Raising a lower bound with T1 and T2 operators, a few at a time: one C–N π bond and two lone pairs of the molecule C=NCl

The molecule CH₂ClN (SMILES C=NCl). Bond lengths in Å: C–N 1.25. We keep 6 electrons in 5 localized RHF/6-31G orbitals, and freeze the other 26. Filled in the mean field: 1 = sp(N), 2 = π(C–N), 3 = p(Cl). Empty: 4 = π*(C–N), 5 = outer sp(N). Outer orbitals lie beyond the valence shells.

Let a_p and b_p remove an up and a down electron from orbital p, and E_pq = a_p†a_q + b_p†b_q. Then H = Σ h_pq E_pq + ½ Σ (pq|rs) (E_pq E_rs − δ_qr E_ps) is defined by these rounded integrals, with h_pq = h_qp and (pq|rs) = (qp|rs) = (rs|pq). Any others are set to zero. That can drop small repulsion integrals, apart from their mean field, which we add to h. With that and the rounding, this H is only a model of the active space. Energies are in millihartree.
h11 = −2860, h22 = −2433, h33 = −2016, h44 = −2043, h55 = −1426, h15 = 397, h23 = −107, h24 = 438, h34 = 42
(11|11) = 785, (11|22) = 490, (11|33) = 262, (11|44) = 477, (11|55) = 635, (22|22) = 507, (22|33) = 244, (22|44) = 505, (22|55) = 421, (33|33) = 526, (33|44) = 239, (33|55) = 245, (44|44) = 532, (44|55) = 408, (55|55) = 563
(12|12) = 43, (14|14) = 45, (15|15) = 138, (23|23) = 3, (24|24) = 159, (25|25) = 14, (34|34) = 10, (45|45) = 13
(11|15) = −184, (11|23) = 17, (11|24) = −174, (11|34) = −21, (22|15) = −93, (22|23) = 4, (22|24) = −52, (22|34) = −30, (33|15) = −16, (33|23) = 6, (33|24) = −40, (33|34) = 38, (44|15) = −98, (44|24) = −16, (44|34) = −34, (55|15) = −117, (55|23) = 13, (55|24) = −131, (55|34) = −17
(12|13) = 4, (12|14) = −42, (12|25) = −5, (12|45) = 11, (13|14) = −4, (14|25) = 7, (14|45) = −13, (15|23) = −5, (15|24) = 66, (15|34) = 6, (23|24) = −18, (24|34) = −6, (25|45) = −12

E₀ is the lowest energy of this finite-basis H for N↑ = 3 up and N↓ = 3 down electrons. Write u_p = a_p†a_p and d_p = b_p†b_p for the occupations. ⟨H⟩ is linear in the moments, the expectation values of normal-ordered products, which make up the reduced density matrices (RDMs). As H is real, we can take the state to be real, so that a product and its adjoint have the same moment. We also average every state over exchanging up and down, so that ⟨d1⟩ = ⟨u1⟩ and so on. Minimizing ⟨H⟩ over all values of the moments that meet a chosen set of necessary conditions is a semidefinite program, and gives a lower bound (the variational 2-RDM method, or bootstrap).

The N-representability conditions that we impose are:
- Sum rules: ⟨(N↑ − 3)X⟩ = ⟨(N↓ − 3)X⟩ = 0, where X is 1, a_p†a_q or b_p†b_q.
- The square O†O has ⟨O†O⟩ ≥ 0 for every real combination O of the operators in a chosen basis, so that their moment matrix ⟨A†B⟩ is positive semidefinite. It has a block for each way of changing N↑ and N↓, up to exchanging them: a†a (with b†b and 1), a†b, aa, ba, a†a†, a†b†, a and a†. Complete blocks give the P (pair), Q (hole pair) and G (particle–hole) conditions.

For a cubic operator O, the three-body terms cancel in the anticommutator {O†, O} = O†O + OO†, which we take as its square. So ⟨{O†, O}⟩ ≥ 0 is one more condition on the same moments (Erdahl). Cubic operators in the basis get blocks of their own, with entries ⟨{A†, B}⟩. The blocks are a†aa (with b†ba) and b†aa, which if complete give the T2 condition, and aaa and baa, which give T1. As in the T2′ condition, block a†aa can also take linear operators L′ and L″, through ⟨(O + L′)†(O + L′) + (O + L″)(O + L″)†⟩ ≥ 0. We still write this as ⟨{O†, O}⟩, counting L′ and L″ among O's terms and marking them, as in a1′ and a1″.

This H is small enough to diagonalize, so we do that first. To make a trial state, we take the main kets of the exact lowest state, and optimize and round their amplitudes. This trial state, which we don't normalize, gives an upper bound. In its kets, pq creates the singlet pair a_p†b_q† + a_q†b_p†, and pp creates a_p†b_p†.
ψ = 1000|11 22 33⟩ − 206|11 33 44⟩ − 56|22 33 55⟩ − 33|22 33 44⟩ − 30|15 24 33⟩ − 24|11 23 44⟩ + 14|11 24 33⟩ + 14|33 44 55⟩ − 8|11 22 44⟩ − 8|14 25 33⟩ − 4|11 33 55⟩ + 3|11 22 34⟩ + 3|15 22 33⟩ − 3|15 22 34⟩ − |15 23 44⟩ + |23 44 55⟩
Its energy is U ≈ −8957.171, and its correlation energy, counted from its first ket, is 49. The orbitals hold 1.99, 1.91, 2.00, 0.09 and 0.01 electrons. By the gap we mean U minus the lower bound, and by a gain or loss a rise or fall of the lower bound. We also use E₀ to judge our progress and decide when to stop.

We start with every linear and quadratic operator in the basis. The bound is then −8958.186.

At each step we look for single operators or small groups that would rule out the current minimizer, and shortlist them, mainly by cheap estimates that use ψ. We try each candidate by solving again, and keep the one that raises the bound most per operator. Those that we show or work through are picked afterwards: the winner, and a sample that favours large gains and violations. Choices are made before rounding, and ties or very near ties are broken arbitrarily. Gains, losses and computed bounds follow from the rounded gaps, so a very small gain or loss shows as zero. Moments, matrix entries, weights and other diagnostics are each rounded from unrounded values, so they can disagree in the last digits, or show as zero when small. Numbers are computed in floating point unless they are called proved. Proved bounds are rounded outwards, and the windows between them come from the printed numbers, as do percentages. By the minimizer we mean the optimal moments, taken near their analytic centre if they aren't unique.

In tables, O combines the new operators, and perhaps some already in the basis, so that its square has a negative average at the minimizer.

Steps 1 to 5, showing only what we keep:
step | gap | add | O | ⟨{O†, O}⟩ | in ψ | gain
1 | 1.015 | b1†a5a4, b4†a5a1 | b4†a5a1 − 0.03 b1†a5a4 | −0.00066 | 0.000021 | 0.136
2 | 0.879 | b1†a2a1, b4†a4a2 | b4†a4a2 + 0.5 b1†a2a1 | −0.00053 | 0.000050 | 0.181
3 | 0.698 | b1†a5a2, b2†a5a1 | b2†a5a1 + 0.2 b1†a5a2 | −0.00028 | 0.00014 | 0.131
4 | 0.567 | b5†a4a1 | b1†a2a1 + b4†a5a1 + 0.2 b5†a4a1 − 0.04 b1†a5a4 | −0.00063 | 0.00034 | 0.083
5 | 0.484 | b1†a4a1 | b4†a4a2 + 0.8 b1†a4a1 + 0.4 b4†a5a1 + 0.2 b1†a5a2 | −0.00069 | 0.00058 | 0.042

The dual solution is a certificate: it writes ⟨H⟩ as the bound plus nonnegative terms, such as weighted squares. A term's slack is its value in ψ, so the slacks add up to the gap and show where the bound, or ψ, falls short. In a tight certificate, an operator's square can therefore have a large weight only if the operator nearly annihilates ψ. A certificate's split into squares isn't unique, so squares that we quote in different places can come from different splits.

Step 6. The gap is 0.442. We try 24 candidates.
Terms with most slack, taking at most one from each block: the square of a2†a4 + b2†b4 + 0.49 a1†a5 + 0.52 + … with weight 241 has 0.22.
As a check, we then solve for each operator not yet in block b†aa, with these gains: b1†a3a1 → 0.000; b1†a5a1 → 0.000; b1†a3a2 → 0.000; b1†a4a2 → 0.000; b1†a4a3 → 0.000; b1†a5a3 → 0.001; b2†a2a1 → 0.000; b2†a3a1 → 0.000; b2†a4a1 → 0.000; b2†a3a2 → 0.011; b2†a4a2 → 0.008; b2†a5a2 → 0.000; b2†a4a3 → 0.005; b2†a5a3 → 0.000; b2†a5a4 → 0.000; b3†a2a1 → 0.000; b3†a3a1 → 0.000; b3†a4a1 → 0.000; b3†a5a1 → 0.010; b3†a3a2 → 0.002; b3†a4a2 → 0.006; b3†a5a2 → 0.000; b3†a4a3 → 0.005; b3†a5a3 → 0.000; b3†a5a4 → 0.000; b4†a2a1 → 0.000; b4†a3a1 → 0.000; b4†a4a1 → 0.000; b4†a3a2 → 0.005; b4†a5a2 → 0.000; b4†a4a3 → 0.009; b4†a5a3 → 0.000; b4†a5a4 → 0.000; b5†a2a1 → 0.013; b5†a3a1 → 0.000; b5†a5a1 → 0.003; b5†a3a2 → 0.000; b5†a4a2 → 0.000; b5†a5a2 → 0.012; b5†a4a3 → 0.000; b5†a5a3 → 0.002; b5†a5a4 → 0.024.
The best of these is also the best of our candidates. We keep b5†a5a4, which takes two electrons from π*(C–N) and outer sp(N) and puts one into outer sp(N).

Step 7. The gap is 0.418. We try 20 candidates, and show 6.
Gains from some candidates: b2†a4a2, b2†a4a3 and b5†a2a1 → 0.046; b2†a4a2 and b5†a2a1 → 0.028; b3†a5a1 → 0.012; b4†a3a2 → 0.003; b5†a2a1 → 0.013; b1a5a1 and b2a5a2 → 0.006.
A larger group can help where its members can't. So when progress is slow, we may also add many of a block's operators at once, and repeatedly drop those that the certificate needs least. Of the groups along the way that are small enough for one step (never over 14) and keep over 15% of the gain that the pruning starts with, we take the one that gains most per operator. Blocks that are hardly violated or lack fewer than four operators are left out. A dash means that the operators added gain too little to be worth pruning, or that pruning left no such group. In block a†aa the pruning starts from only 64 of the missing operators.
block | lowest eigenvalue if complete | missing operators | gain from all | group left by pruning | its gain | per operator
a†aa | −0.0018 | 185 | 0.398 | u1a5, a2†a4a1, u4a5, b1†b2a2, b1†b2a4, b2†b1a4, b2†b5a4, d2a5, b4†b1a2, b4†b5a4, d4a5, b5†b2a2, a5″ | 0.035 | 0.0027
b†aa | −0.00094 | 41 | 0.290 | b2†a2a1, b2†a3a1, b2†a4a1, b2†a5a2, b3†a5a2, b4†a2a1, b4†a3a1, b4†a4a1, b4†a5a2, b5†a5a1, b5†a4a2, b5†a4a3 | 0.167 | 0.014
baa | −0.00091 | 50 | 0.276 | b2a2a1, b4a2a1, b4a3a1, b2a4a1, b3a4a1, b2a5a2, b4a5a4 | 0.141 | 0.020
We keep b2a2a1, b4a2a1, b4a3a1, b2a4a1, b3a4a1, b2a5a2 and b4a5a4.

Step 8. The gap is 0.277. We try 29 candidates, and show 7.
Slack in each block or other part of the certificate, leaving out any that rounds to zero: a†a 0.144, a†b 0.026, ba 0.017, a†a† 0.005, a†b† 0.056, b†aa 0.017, baa 0.012.
Gains from some candidates: b3†a5a1 → 0.011; b5†a2a1 → 0.006; b5a5a1 → 0.006; b5a5a1 and b2a5a4 → 0.011; b5a4a2 → 0.006; b4a5a2 → 0.005; b3a5a3 → 0.008.
We again add many operators at once and prune them. In block a†aa the pruning starts from only 64 of the missing operators.
block | lowest eigenvalue if complete | missing operators | gain from all | group left by pruning | its gain | per operator
a†aa | −0.00089 | 185 | 0.257 | u5a1, d1a1, b2†b1a4, b4†b1a4, d5a1, b5†b1a5, a1′ | 0.012 | 0.0017
b†aa | −0.00029 | 41 | 0.149 | b1†a5a1, b2†a2a1, b2†a3a1, b2†a4a1, b2†a5a2, b3†a5a1, b3†a5a2, b4†a2a1, b4†a3a1, b4†a5a2, b5†a5a1, b5†a4a2, b5†a4a3 | 0.056 | 0.0043
baa | −0.00029 | 43 | 0.135 | b1a5a1, b5a5a1, b4a5a2 | 0.039 | 0.013
We keep b1a5a1, b5a5a1 and b4a5a2.

If a square averages to −v at the minimizer, forcing it up to zero should raise the bound by about kv²/2, where k is its stiffness. A new operator often gains more than that, since it allows other squares too. One extra solve gives the stiffness of every square: 1/k = gᵀ(∇²Φ)⁻¹g, where g is the gradient of that average with respect to the independent moments, and Φ = −μ Σ log det is the interior-point solver's barrier, summed over the blocks and scalar inequalities, at the central path's point with μ = gap/200.

Step 9. The gap is 0.238. We try 29 candidates, and show 11.
Terms with most slack: the square of a1†a5 + b1†b5 + 0.27 a2†a4 + 0.51 + … with weight 557 has 0.09; the square of a1†b2† + a2†b1† + 0.64 a3†b5† + 0.64 a5†b3† + … with weight 48 has 0.021.
The minimizer has ⟨u4⟩ = 0.0447 (0.0443 in ψ). For A = b4a5a1, B = b2a5a1 and C = b1a5a4,
⟨{A†, A}⟩ = 1 − ⟨u1⟩ − ⟨u4⟩ − ⟨u5⟩ + ⟨u1u5⟩ + ⟨u1d4⟩ + ⟨u4d5⟩ = 0.00008
⟨{A†, B}⟩ = −⟨a2†a4⟩ + ⟨d1a2†a4⟩ + ⟨d5a2†a4⟩ = 0.00003, ⟨{B†, B}⟩ = 1 − ⟨u1⟩ − ⟨u2⟩ − ⟨u5⟩ + ⟨u1u5⟩ + ⟨u1d2⟩ + ⟨u2d5⟩ = 0.00006
⟨{A†, C}⟩ = ⟨a1†b4†b1a4⟩ = −0.00033, ⟨{B†, C}⟩ = ⟨a1†b2†b1a4⟩ = 0.00014, ⟨{C†, C}⟩ = 1 − ⟨u1⟩ − ⟨u4⟩ − ⟨u5⟩ + ⟨u1d4⟩ + ⟨u1d5⟩ + ⟨u4u5⟩ = 0.00104
So O = A − 0.7B + 0.4C has ⟨{O†, O}⟩ = −0.00011, against 0.000052 in ψ.
Adding b2a5a1, b4a5a1 and b1a5a4 would give the enlarged matrix the lowest eigenvalue −0.000073, whose eigenvector's square has stiffness 3700000, which suggests a gain of 0.010. They gain 0.012, though none of them helps alone.
Other candidates:
add | lowest eigenvector of the enlarged matrix | eigenvalue −v | eigenvector's square in ψ | k | kv²/2 | gain
b2†a4a2 | 0.8 b4†a4a2 + 0.4 b5†a5a4 − 0.2 b1†a2a1 + 0.2 b2†a4a2 + … | −0.000018 | 0.000049 | 2300000 | <0.001 | 0.002
b3†a5a1 | 0.7 b4†a5a1 + 0.6 b2†a5a1 + 0.3 b4†a4a2 − 0.2 b3†a5a1 + … | −0.000032 | 0.000016 | 9300000 | 0.005 | 0.008
b3†a4a3 | 0.9 b4†a4a2 + 0.3 b5†a5a4 − 0.2 b3†a4a3 + 0.1 b1†a2a1 + … | −0.000018 | 0.000039 | 6300000 | 0.001 | 0.003
b4†a4a3 | 0.9 b4†a4a2 + 0.3 b5†a5a4 + 0.2 b1†a2a1 + 0.1 b4†a4a3 + … | −0.000015 | 0.000027 | 7400000 | 0.001 | 0.002
b5†a2a1 | 0.7 b4†a4a2 + 0.6 b1†a4a1 + 0.4 b5†a5a4 − 0.019 b5†a2a1 + … | −0.00010 | 0.000060 | 1200000 | 0.006 | 0.007
b5†a5a2 | 0.7 b4†a4a2 − 0.6 b5†a5a2 + 0.3 b1†a2a1 + 0.2 b1†a4a1 + … | −0.000059 | 0.000030 | 1600000 | 0.003 | 0.012
b5a4a2 | 0.7 b5a4a2 + 0.4 b2a4a1 + 0.4 b4a2a1 + 0.4 b2a5a2 + … | −0.000091 | 0.000024 | 950000 | 0.004 | 0.009
b3a5a3 | 0.6 b4a2a1 + 0.6 b2a4a1 + 0.5 b2a5a2 − 0.05 b3a5a3 + … | −0.000014 | 0.000022 | 83000000 | 0.008 | 0.007
b2a5a4 | 0.7 b5a5a1 + 0.6 b2a5a4 + 0.3 b4a5a2 − 0.2 b2a4a1 + … | −0.000044 | 0.0000084 | 3900000 | 0.004 | 0.010
b3a5a4 | 0.6 b4a2a1 + 0.5 b2a5a2 + 0.5 b2a4a1 − 0.1 b3a5a4 + … | −0.0000075 | 0.000026 | 27000000 | 0.001 | 0.002
We keep b5†a5a2, which takes two electrons from π(C–N) and outer sp(N) and puts one into outer sp(N).

Step 10. The gap is 0.226. We try 26 candidates, and show 9.
The minimizer has ⟨u1d4⟩ = 0.04258 (0.04224 in ψ) and ⟨u4d4⟩ = 0.04309 (0.04274 in ψ). For A = b1†a4a1, B = b4†a4a2, C = b1†a5a2 and D = b5†a2a1,
⟨{A†, A}⟩ = ⟨u1⟩ + ⟨u1u4⟩ − ⟨u1d1⟩ − ⟨u1d4⟩ = 0.001831
⟨{A†, B}⟩ = −⟨a1†b2†b1a4⟩ = −0.000152, ⟨{B†, B}⟩ = ⟨u4⟩ + ⟨u2u4⟩ − ⟨u2d4⟩ − ⟨u4d4⟩ = 0.00015
⟨{A†, C}⟩ = ⟨a1†a4†a5a2⟩ = −0.00771, ⟨{B†, C}⟩ = −⟨a1†b4†b5a4⟩ = 0.00007, ⟨{C†, C}⟩ = ⟨u1⟩ − ⟨u1d2⟩ − ⟨u1d5⟩ + ⟨u2u5⟩ = 0.0444
⟨{A†, D}⟩ = −⟨a1†b2†b4a5⟩ = 0.0299, ⟨{B†, D}⟩ = ⟨a1†b4†b5a4⟩ = −0.0001, ⟨{C†, D}⟩ = ⟨a1†b1†b5a5⟩ = −0.056, ⟨{D†, D}⟩ = ⟨u5⟩ + ⟨u1u2⟩ − ⟨u1d5⟩ − ⟨u2d5⟩ = 0.95
So O = A + 0.7B + 0.14C − 0.02D has ⟨{O†, O}⟩ = −0.000083, against 0.00012 in ψ.
Adding b5†a2a1 would give eigenvalue −0.00011 and stiffness 940000, so we expect 0.006. It gains 0.005.
Other candidates:
add | eigenvector | −v | in ψ | k | kv²/2 | gain
b2†a3a2 | 0.9 b4†a4a2 + 0.3 b2†a5a1 − 0.2 b4†a5a1 + 0.1 b2†a3a2 + … | −0.000017 | 0.000030 | 5400000 | 0.001 | 0.002
b2†a4a2 | 0.6 b4†a4a2 − 0.4 b1†a2a1 + 0.4 b2†a5a1 + 0.3 b2†a4a2 + … | −0.000034 | 0.000076 | 1300000 | 0.001 | 0.002
b2†a4a2, b4†a3a2 | 0.8 b2†a4a2 − 0.4 b1†a2a1 − 0.3 b5†a5a2 + 0.2 b5†a5a4 + … | −0.00015 | 0.000038 | 940000 | 0.011 | 0.021
b4†a4a3 | 0.8 b4†a4a2 + 0.5 b5†a5a4 − 0.2 b1†a4a1 + 0.09 b4†a4a3 + … | −0.000011 | 0.000021 | 7200000 | <0.001 | 0.001
b5a4a2 | 0.7 b5a4a2 + 0.4 b2a4a1 + 0.4 b2a5a2 + 0.4 b4a2a1 + … | −0.000089 | 0.000019 | 790000 | 0.003 | 0.006
b3a5a3 | 0.6 b4a2a1 + 0.6 b2a4a1 + 0.5 b2a5a2 − 0.06 b3a5a3 + … | −0.000015 | 0.000023 | 80000000 | 0.009 | 0.006
b4a5a3 | 0.6 b2a4a1 + 0.6 b4a2a1 + 0.5 b2a5a2 − 0.06 b4a5a3 + … | −0.0000042 | 0.000029 | 55000000 | <0.001 | 0.001
b2a5a4 | 0.6 b2a5a4 + 0.6 b5a5a1 − 0.3 b2a4a1 − 0.2 b2a5a2 + … | −0.000052 | 0.000010 | 2200000 | 0.003 | 0.012
We keep b2a5a4, which takes three electrons from π(C–N), π*(C–N) and outer sp(N). Since b2a5a4 takes an electron from the nearly empty outer sp(N), and its adjoint puts an electron into the nearly full π(C–N), both nearly annihilate ψ, and its square averages to only 0.0011 there. The new certificate has b2a5a4 in the square of b5a5a1 + 0.73 b4a5a2 + 0.52 b2a5a4 − 0.15 b2a4a1 + …, with weight 284, and its cross terms with b2a5a4 supply 219 of the coefficient 318 of ⟨a2†b4†b2a4⟩ in ⟨H⟩.

Step 11. The gap is 0.214. We try 28 candidates, and show 12.
(a) The minimizer has ⟨u1d4⟩ = 0.04257 (0.04224 in ψ). For A = b1†a4a1, B = b4†a4a2, C = b1†a5a2 and D = b5†a2a1,
⟨{A†, A}⟩ = ⟨u1⟩ + ⟨u1u4⟩ − ⟨u1d1⟩ − ⟨u1d4⟩ = 0.001797
⟨{A†, B}⟩ = −⟨a1†b2†b1a4⟩ = −0.000151, ⟨{B†, B}⟩ = ⟨u4⟩ + ⟨u2u4⟩ − ⟨u2d4⟩ − ⟨u4d4⟩ = 0.00016
⟨{A†, C}⟩ = ⟨a1†a4†a5a2⟩ = −0.00771, ⟨{B†, C}⟩ = −⟨a1†b4†b5a4⟩ = 0.00007, ⟨{C†, C}⟩ = ⟨u1⟩ − ⟨u1d2⟩ − ⟨u1d5⟩ + ⟨u2u5⟩ = 0.0444
⟨{A†, D}⟩ = −⟨a1†b2†b4a5⟩ = 0.0298, ⟨{B†, D}⟩ = ⟨a1†b4†b5a4⟩ = −0.0001, ⟨{C†, D}⟩ = ⟨a1†b1†b5a5⟩ = −0.056, ⟨{D†, D}⟩ = ⟨u5⟩ + ⟨u1u2⟩ − ⟨u1d5⟩ − ⟨u2d5⟩ = 0.95
So O = A + 0.6B + 0.14C − 0.02D has ⟨{O†, O}⟩ = −0.00010, against 0.00010 in ψ.
Adding b5†a2a1 would give eigenvalue −0.00012 and stiffness 1100000, so we expect 0.008. It gains 0.011.
(b) The minimizer has ⟨u4⟩ = 0.04468 (0.04433 in ψ). For A = b5a4a2, B = b2a5a4 and C = b2a5a2,
⟨{A†, A}⟩ = 1 − ⟨u2⟩ − ⟨u4⟩ − ⟨u5⟩ + ⟨u2u4⟩ + ⟨u2d5⟩ + ⟨u4d5⟩ = 0.000097
⟨{A†, B}⟩ = −⟨a2†b5†b2a5⟩ = 0.000380, ⟨{B†, B}⟩ = 1 − ⟨u2⟩ − ⟨u4⟩ − ⟨u5⟩ + ⟨u2d4⟩ + ⟨u2d5⟩ + ⟨u4u5⟩ = 0.00118
⟨{A†, C}⟩ = ⟨a2†b5†b4a5⟩ = −0.0001, ⟨{B†, C}⟩ = −⟨a2†a4⟩ + ⟨d2a2†a4⟩ + ⟨u5a2†a4⟩ = 0.0026, ⟨{C†, C}⟩ = 1 − 2⟨u2⟩ − ⟨u5⟩ + ⟨u2u5⟩ + ⟨u2d2⟩ + ⟨u2d5⟩ = 0.044
So O = A − 0.4B + 0.03C has ⟨{O†, O}⟩ = −0.000047, against 0.000017 in ψ.
Adding b5a4a2 would give eigenvalue −0.00012 and stiffness 820000, so we expect 0.006. It gains 0.009.
Gains from other candidates: b1†a5a3 → 0.004; b2†a2a1 and b5†a5a1 → 0.001; b2†a4a3 → 0.002; b3†a4a3 → 0.002; b4†a3a2 → 0.002; b5a2a1 and b2a5a1 → 0.011; b2a5a3 → 0.001; b3a5a3 → 0.005; b4a5a3 → 0.002; b3a5a4 → 0.001.
We keep b5†a2a1, which takes two electrons from sp(N) and π(C–N) and puts one into outer sp(N). To see why b1†a4a1 and b5†a2a1 go together, note that b1†a4a1|15 24 33⟩ = −b5†a2a1|11 22 33⟩. These kets have amplitudes −30 and 1000 in ψ, so they cancel in b1†a4a1 − 0.03 b5†a2a1. Its square averages to 0.00086 in ψ, against 0.0017 for b1†a4a1 alone. The new certificate has b5†a2a1 in the square of b1†a4a1 − 0.52 b5†a5a4 + 0.43 b4†a4a2 − 0.014 b5†a2a1 + …, with weight 213.

Step 12. The gap is 0.203. We try 38 candidates, and show 7.
Gains from some candidates: b2†a4a3 → 0.002; b3†a5a1 → 0.004; b5a2a1 and b2a5a1 → 0.009; b3a5a1, b4a5a1 and b1a5a4 → 0.001; b5a4a2 → 0.006; b2a5a3 → 0.001; b3a5a3 → 0.005.
We again add many operators at once and prune them. In block a†aa the pruning starts from only 64 of the missing operators.
block | lowest eigenvalue if complete | missing operators | gain from all | group left by pruning | its gain | per operator
a†aa | −0.00074 | 185 | 0.183 | – | – | –
b†aa | −0.00016 | 39 | 0.083 | b1†a5a3, b2†a2a1, b2†a3a1, b2†a4a2, b2†a5a4, b3†a5a1, b3†a5a4, b4†a2a1, b4†a4a1, b4†a5a2, b5†a3a1, b5†a5a1 | 0.031 | 0.0026
baa | −0.00015 | 39 | 0.061 | b1a4a1, b5a4a1, b2a5a1, b4a5a1, b5a5a4 | 0.024 | 0.0048
We keep b5a4a2, which takes three electrons from π(C–N), π*(C–N) and outer sp(N).

Step 13. The gap is 0.197. We try 29 candidates, and show 9.
(a) For A = b2†a4a2, B = b5†a5a4 and C = b4†a3a2,
⟨{A†, A}⟩ = ⟨u2⟩ + ⟨u2u4⟩ − ⟨u2d2⟩ − ⟨u2d4⟩ = 0.000602
⟨{A†, B}⟩ = ⟨a2†b5†b2a5⟩ = −0.000303, ⟨{B†, B}⟩ = ⟨u5⟩ + ⟨u4u5⟩ − ⟨u4d5⟩ − ⟨u5d5⟩ = 0.00102
⟨{A†, C}⟩ = −⟨a2†b3†b4a4⟩ = −0.02281, ⟨{B†, C}⟩ = 0, ⟨{C†, C}⟩ = ⟨u4⟩ + ⟨u2u3⟩ − ⟨u2d4⟩ − ⟨u3d4⟩ = 0.954
So O = A + 0.3B + 0.024C has ⟨{O†, O}⟩ = −0.000033, against 0.0000080 in ψ.
Adding b2†a4a2 and b4†a3a2 would give eigenvalue −0.000085 and stiffness 2700000, so we expect 0.010. They gain 0.021, and separately they gain 0.001 and 0.001.
(b) For A = b2†a4a2, B = b2†a4a3, C = b1†a5a2 and D = b5†a2a1,
⟨{A†, A}⟩ = ⟨u2⟩ + ⟨u2u4⟩ − ⟨u2d2⟩ − ⟨u2d4⟩ = 0.000602
⟨{A†, B}⟩ = −⟨d2a2†a3⟩ + ⟨u4a2†a3⟩ = 0.00471, ⟨{B†, B}⟩ = ⟨u2⟩ − ⟨u2d3⟩ − ⟨u2d4⟩ + ⟨u3u4⟩ = 0.0408
⟨{A†, C}⟩ = −⟨a1†b4†b5a2⟩ = 0.00183, ⟨{B†, C}⟩ = 0, ⟨{C†, C}⟩ = ⟨u1⟩ − ⟨u1d2⟩ − ⟨u1d5⟩ + ⟨u2u5⟩ = 0.044
⟨{A†, D}⟩ = ⟨a1†b2†b5a4⟩ = −0.0070, ⟨{B†, D}⟩ = 0, ⟨{C†, D}⟩ = ⟨a1†b1†b5a5⟩ = −0.06, ⟨{D†, D}⟩ = ⟨u5⟩ + ⟨u1u2⟩ − ⟨u1d5⟩ − ⟨u2d5⟩ = 0.95
So O = A − 0.12B − 0.03C + 0.005D has ⟨{O†, O}⟩ = −0.000039, against 0.0000090 in ψ.
Adding b2†a4a2 and b2†a4a3 would give eigenvalue −0.000088 and stiffness 2500000, so we expect 0.010. They gain 0.020, and separately they gain 0.001 and 0.001.
Gains from other candidates: b1†a3a1 → 0.001; b1†a5a3 → 0.002; b5†a3a1 → 0.001; b2a3a1 → 0.004; b1a4a3 → 0.000; b3a5a3 → 0.005; b4a5a3 → 0.004.
We keep b2†a4a2 and b4†a3a2. Note that b2†a4a2|11 23 44⟩ = b4†a3a2|11 22 33⟩. These kets have amplitudes −24 and 1000 in ψ, so they cancel in b2†a4a2 + 0.024 b4†a3a2. Its square averages to 0.00012 in ψ, against 0.00067 for b2†a4a2 alone. The new certificate has b4†a3a2 in the square of b2†a4a2 − 0.2 b4†a4a2 − 0.11 b1†a4a1 + 0.024 b4†a3a2 + …, with weight 569.

Step 14. The gap is 0.176. We try 20 candidates, and show 8.
Terms with most slack: the square of a1†a5 + b1†b5 + 0.18 a2†a4 + 0.52 + … with weight 589 has 0.073.
add | eigenvector | −v | in ψ | k | kv²/2 | gain
b1†a5a3, b3†a5a1, b5†a3a1 | 0.9 b1†a5a3 − 0.3 b2†a5a1 + 0.3 b4†a5a1 + 0.2 b3†a5a1 + … | −0.000062 | 0.000018 | 2500000 | 0.005 | 0.011
b1†a5a3, b5†a3a1 | 0.7 b1†a5a3 + 0.5 b4†a5a1 + 0.4 b5†a5a4 + 0.2 b1†a4a1 + … | −0.000046 | 0.000012 | 4300000 | 0.005 | 0.007
b3†a3a2 | 0.7 b2†a4a2 − 0.5 b3†a3a2 − 0.4 b4†a4a2 − 0.3 b5†a5a2 + … | −0.0000055 | 0.0000049 | 8100000 | <0.001 | 0.001
b3†a4a2 | 0.7 b3†a4a2 + 0.5 b4†a4a2 + 0.4 b5†a5a4 + 0.3 b1†a2a1 + … | −0.000033 | 0.000026 | 1200000 | 0.001 | 0.002
b3a2a1, b2a3a1, b4a4a1 | 0.6 b2a5a4 + 0.5 b4a5a2 + 0.3 b5a5a1 + 0.3 b1a5a1 + … | −0.000037 | 0.000016 | 7100000 | 0.005 | 0.010
b3a5a2 | 0.7 b1a5a1 − 0.5 b5a5a1 − 0.4 b4a5a2 + 0.07 b3a5a2 + … | −0.0000059 | 0.000012 | 16000000 | <0.001 | 0.001
b2a5a3 | 0.5 b5a5a1 + 0.5 b2a5a4 − 0.5 b1a5a1 − 0.06 b2a5a3 + … | −0.0000073 | 0.000018 | 21000000 | 0.001 | 0.002
b3a5a3 | 0.5 b4a2a1 + 0.5 b2a5a2 + 0.5 b2a4a1 − 0.06 b3a5a3 + … | −0.000014 | 0.000018 | 54000000 | 0.005 | 0.006
We keep b3a5a3, which takes three electrons from p(Cl) and outer sp(N). Since b3a5a3 takes an electron from the nearly empty outer sp(N), and its adjoint puts an electron into the nearly full p(Cl), both nearly annihilate ψ, and its square averages to only 0.0046 there.

Step 15. The gap is 0.170. We try 32 candidates, and show 7.
add | eigenvector | −v | in ψ | k | kv²/2 | gain
b1†a3a1 | 0.6 b5†a5a2 + 0.5 b4†a5a1 − 0.3 b1†a2a1 + 0.04 b1†a3a1 + … | −0.0000025 | 0.000013 | 59000000 | <0.001 | 0.000
b1†a5a3, b3†a5a1, b5†a3a1 | 0.8 b1†a5a3 − 0.3 b2†a5a1 + 0.3 b4†a5a1 + 0.2 b3†a5a1 + … | −0.000049 | 0.000018 | 2900000 | 0.003 | 0.009
b1†a5a3, b5†a3a1 | 0.7 b1†a5a3 + 0.5 b4†a5a1 + 0.4 b5†a5a4 + 0.2 b5†a5a2 + … | −0.000039 | 0.000012 | 4800000 | 0.004 | 0.005
b3†a5a1 | 0.6 b2†a5a1 + 0.4 b5†a5a4 + 0.4 b4†a5a1 − 0.2 b3†a5a1 + … | −0.000024 | 0.000012 | 5800000 | 0.002 | 0.003
b3†a4a2 | 0.7 b3†a4a2 + 0.5 b4†a4a2 + 0.4 b5†a5a4 + 0.3 b1†a2a1 + … | −0.000034 | 0.000025 | 1300000 | 0.001 | 0.001
b3a2a1 | 0.7 b5a5a1 + 0.5 b4a5a2 + 0.5 b2a5a4 − 0.002 b3a2a1 + … | −0.0000041 | 0.0000072 | 100000000 | 0.001 | 0.001
b2a3a1 | 0.7 b5a5a1 + 0.6 b2a5a4 + 0.3 b4a5a2 − 0.003 b2a3a1 + … | −0.0000092 | 0.0000073 | 44000000 | 0.002 | 0.004
We keep b2a3a1, which takes three electrons from sp(N), π(C–N) and p(Cl).

Step 16. The gap is 0.166. We try 27 candidates, and show 8.
add | eigenvector | −v | in ψ | k | kv²/2 | gain
b1†a3a1, b1†a5a3, b3†a5a1, b5†a3a1, b5†a5a3 | 0.6 b2†a5a1 − 0.6 b1†a5a3 + 0.3 b5†a5a3 + 0.3 b1†a4a1 + … | −0.000064 | 0.000025 | 910000 | 0.002 | 0.016
b1†a5a1, b4†a4a1, b4†a5a4, b5†a5a1, b5†a4a2 | 0.8 b5†a5a1 + 0.6 b1†a5a1 − 0.2 b4†a5a4 + 0.09 b4†a4a1 + … | −0.000026 | 0.0000068 | 5200000 | 0.002 | 0.002
b2†a4a3 | 0.5 b5†a5a4 + 0.5 b2†a4a2 − 0.4 b1†a4a1 + 0.2 b2†a4a3 + … | −0.0000022 | 0.0000032 | 45000000 | <0.001 | 0.000
b3†a5a1 | 0.6 b2†a5a1 + 0.5 b4†a5a1 + 0.4 b5†a5a4 − 0.2 b3†a5a1 + … | −0.000026 | 0.000012 | 5300000 | 0.002 | 0.003
b3†a4a2 | 0.7 b3†a4a2 + 0.5 b4†a4a2 + 0.3 b5†a5a4 + 0.3 b1†a2a1 + … | −0.000039 | 0.000025 | 1200000 | 0.001 | 0.001
b3a2a1 | 0.7 b5a5a1 + 0.5 b4a5a2 + 0.5 b2a5a4 − 0.002 b3a2a1 + … | −0.0000024 | 0.0000051 | 140000000 | <0.001 | 0.001
b3a2a1, b3a3a1, b4a4a1 | 0.5 b2a5a4 + 0.4 b1a5a1 + 0.4 b4a5a2 + 0.4 b4a4a1 + … | −0.000033 | 0.000013 | 5200000 | 0.003 | 0.005
b3a2a1, b4a4a1 | 0.5 b1a5a1 + 0.5 b2a5a4 + 0.4 b4a5a2 − 0.3 b2a4a1 + … | −0.000021 | 0.000015 | 8300000 | 0.002 | 0.004
We keep b1†a3a1, b1†a5a3, b3†a5a1, b5†a3a1 and b5†a5a3. Note that b1†a5a3|22 33 55⟩ = b5†a3a1|11 22 33⟩. These kets have amplitudes −56 and 1000 in ψ, so they cancel in b1†a5a3 + 0.056 b5†a3a1. Its square averages to 0.00068 in ψ, against 0.0038 for b1†a5a3 alone. The new certificate has b5†a3a1 in the square of b1†a5a3 + 0.2 b4†a5a1 + 0.2 b3†a5a1 + 0.06 b5†a3a1 + …, with weight 424, and its cross terms with b5†a3a1 supply 48 of the coefficient 276 of ⟨a1†b1†b5a5⟩ in ⟨H⟩.

Step 17. The gap is 0.150. We try 26 candidates, and show 9.
Slack by part: a†a 0.091, a†b 0.019, ba 0.002, a†a† 0.002, a†b† 0.013, b†aa 0.014, baa 0.009.
add | eigenvector | −v | in ψ | k | kv²/2 | gain
b1†a4a2, b4†a4a1, b5†a5a1 | b5†a5a1 + 0.2 b4†a4a1 + 0.09 b1†a4a2 | −0.0000039 | 0.0000029 | 14000000 | <0.001 | 0.001
b3†a4a2 | 0.8 b3†a4a2 + 0.3 b4†a4a2 + 0.3 b1†a2a1 + 0.3 b1†a4a1 + … | −0.000011 | 0.000010 | 2900000 | <0.001 | 0.001
b3†a4a3 | 0.7 b3†a4a3 + 0.6 b2†a4a2 − 0.2 b5†a5a4 − 0.1 b4†a4a2 + … | −0.0000066 | 0.0000016 | 12000000 | <0.001 | 0.001
b3a2a1 | 0.7 b5a5a1 + 0.6 b4a5a2 − 0.2 b1a5a1 − 0.002 b3a2a1 + … | −0.0000033 | 0.0000052 | 51000000 | <0.001 | 0.002
b3a2a1, b3a3a1, b4a4a1 | 0.6 b4a5a2 + 0.5 b2a5a4 + 0.4 b1a5a1 + 0.4 b4a4a1 + … | −0.000031 | 0.000010 | 5900000 | 0.003 | 0.006
b3a2a1, b4a4a1 | 0.5 b4a5a2 + 0.5 b1a5a1 + 0.4 b2a5a4 + 0.3 b5a5a1 + … | −0.000022 | 0.000013 | 8400000 | 0.002 | 0.005
b3a2a1, b4a4a1, b3a5a4 | 0.5 b4a5a2 + 0.4 b1a5a1 + 0.4 b2a5a4 + 0.3 b4a4a1 + … | −0.000027 | 0.000019 | 6000000 | 0.002 | 0.006
b4a4a1 | 0.8 b1a5a1 + 0.4 b2a5a4 − 0.3 b4a2a1 + 0.08 b4a4a1 + … | −0.0000047 | 0.0000072 | 66000000 | 0.001 | 0.002
b2a5a3 | 0.6 b2a5a4 − 0.6 b5a4a2 − 0.4 b4a5a2 − 0.03 b2a5a3 + … | −0.0000025 | 0.0000092 | 7900000 | <0.001 | 0.001
We keep b3a2a1 and b4a4a1.

At steps 15 and 17 we also tried adding many operators at once and pruning them, but got no better small group. With 34 operators added, the bound is −8957.316 and the gap is 0.145. We stop here, after trying two more steps and undoing them, because they gain little per operator. The first one's best candidate, b4a5a3, would gain only 0.002. Adding many operators at once and pruning them gives no better small group.

To judge what completing one block would gain, we can add up kv²/2 over the negative eigenvectors that it would have at the last minimizer:
block | lowest eigenvalue | Σ kv²/2 | gain
a†aa | −0.00058 | 0.14 | 0.125
b†aa | −0.000045 | 0.016 | 0.028
aaa | 0 | 0 | 0.000
baa | −0.000017 | 0.003 | 0.011
Completing every cubic block would leave a gap of 0.020.

To see which of the first 16 choices still matter, we take each out of the final basis in turn:
operators | gain when added | loss if removed now
b1†a5a4, b4†a5a1 | 0.136 | 0.010
b1†a2a1, b4†a4a2 | 0.181 | 0.040
b1†a5a2, b2†a5a1 | 0.131 | 0.014
b5†a4a1 | 0.083 | 0.001
b1†a4a1 | 0.042 | 0.010
b5†a5a4 | 0.024 | 0.007
b2a2a1, b4a2a1, b4a3a1, b2a4a1, b3a4a1, b2a5a2, b4a5a4 | 0.141 | 0.113
b1a5a1, b5a5a1, b4a5a2 | 0.039 | 0.054
b5†a5a2 | 0.012 | 0.005
b2a5a4 | 0.012 | 0.024
b5†a2a1 | 0.011 | 0.010
b5a4a2 | 0.006 | 0.002
b2†a4a2, b4†a3a2 | 0.021 | 0.029
b3a5a3 | 0.006 | 0.001
b2a3a1 | 0.004 | 0.006
b1†a3a1, b1†a5a3, b3†a5a1, b5†a3a1, b5†a5a3 | 0.016 | 0.017

Call an orbital full if it holds over 1.5 electrons in ψ, empty if under 0.5, and otherwise half-full. This is what the bound loses when a whole class of operators is taken out of the basis, leaving aside the constant and any linear operators:
takes electrons from | puts them into | operators | loss
full, full | full | 2 | 0.019
empty, full | full | 6 | 0.108
empty, empty | full | 1 | 0.000
empty, full | empty | 5 | 0.102
full, full | empty | 3 | 0.038
empty, empty | empty | 1 | 0.007
full, full, full | – | 3 | 0.039
empty, full, full | – | 7 | 0.034
empty, empty, full | – | 5 | 0.070
empty, empty, empty | – | 1 | 0.018

The sum-of-squares certificate for the conditions that we chose, rounded to rational numbers and verified in exact arithmetic, proves E₀ ≥ −8957.316. These are some of its main squares:
weight | operator | slack
612 | a2†b2† + 0.37 a1†b1† + 0.22 a4†b4† − 0.08 a2†b4† + … | 0.011
512 | b2†a4a2 − 0.24 b4†a4a2 − 0.19 b1†a5a3 − 0.16 b5†a5a4 + … | 0.001
467 | b1†a4a1 − 0.57 b5†a5a4 − 0.42 b5†a5a2 + 0.39 b1†a2a1 + … | 0.003
456 | b1†a5a3 + 0.21 b3†a5a1 + 0.17 b4†a5a1 − 0.12 b5†a5a2 + … | 0.005
354 | b1a5a1 − 0.35 b2a5a2 − 0.29 b4a2a1 − 0.28 b2a4a1 + … | 0.002
325 | b5a5a1 + 0.94 b2a5a4 + 0.62 b4a5a2 − 0.25 b5a4a2 + … | 0.005
Note that a2†b2†|11 33 44⟩ = a4†b4†|11 22 33⟩. These kets have amplitudes −206 and 1000 in ψ, so they cancel in a2†b2† + 0.21 a4†b4†. Its square averages to 0.00004 in ψ, against 0.041 for a2†b2† alone.

With the trial state, we have proved −8957.316 ≤ E₀ ≤ −8957.170, a window of 0.146, or 0.30% of ψ's correlation energy. Our earlier diagonalization gave E₀ ≈ −8957.190, so the lower bound is off by 0.126 and the upper by 0.020.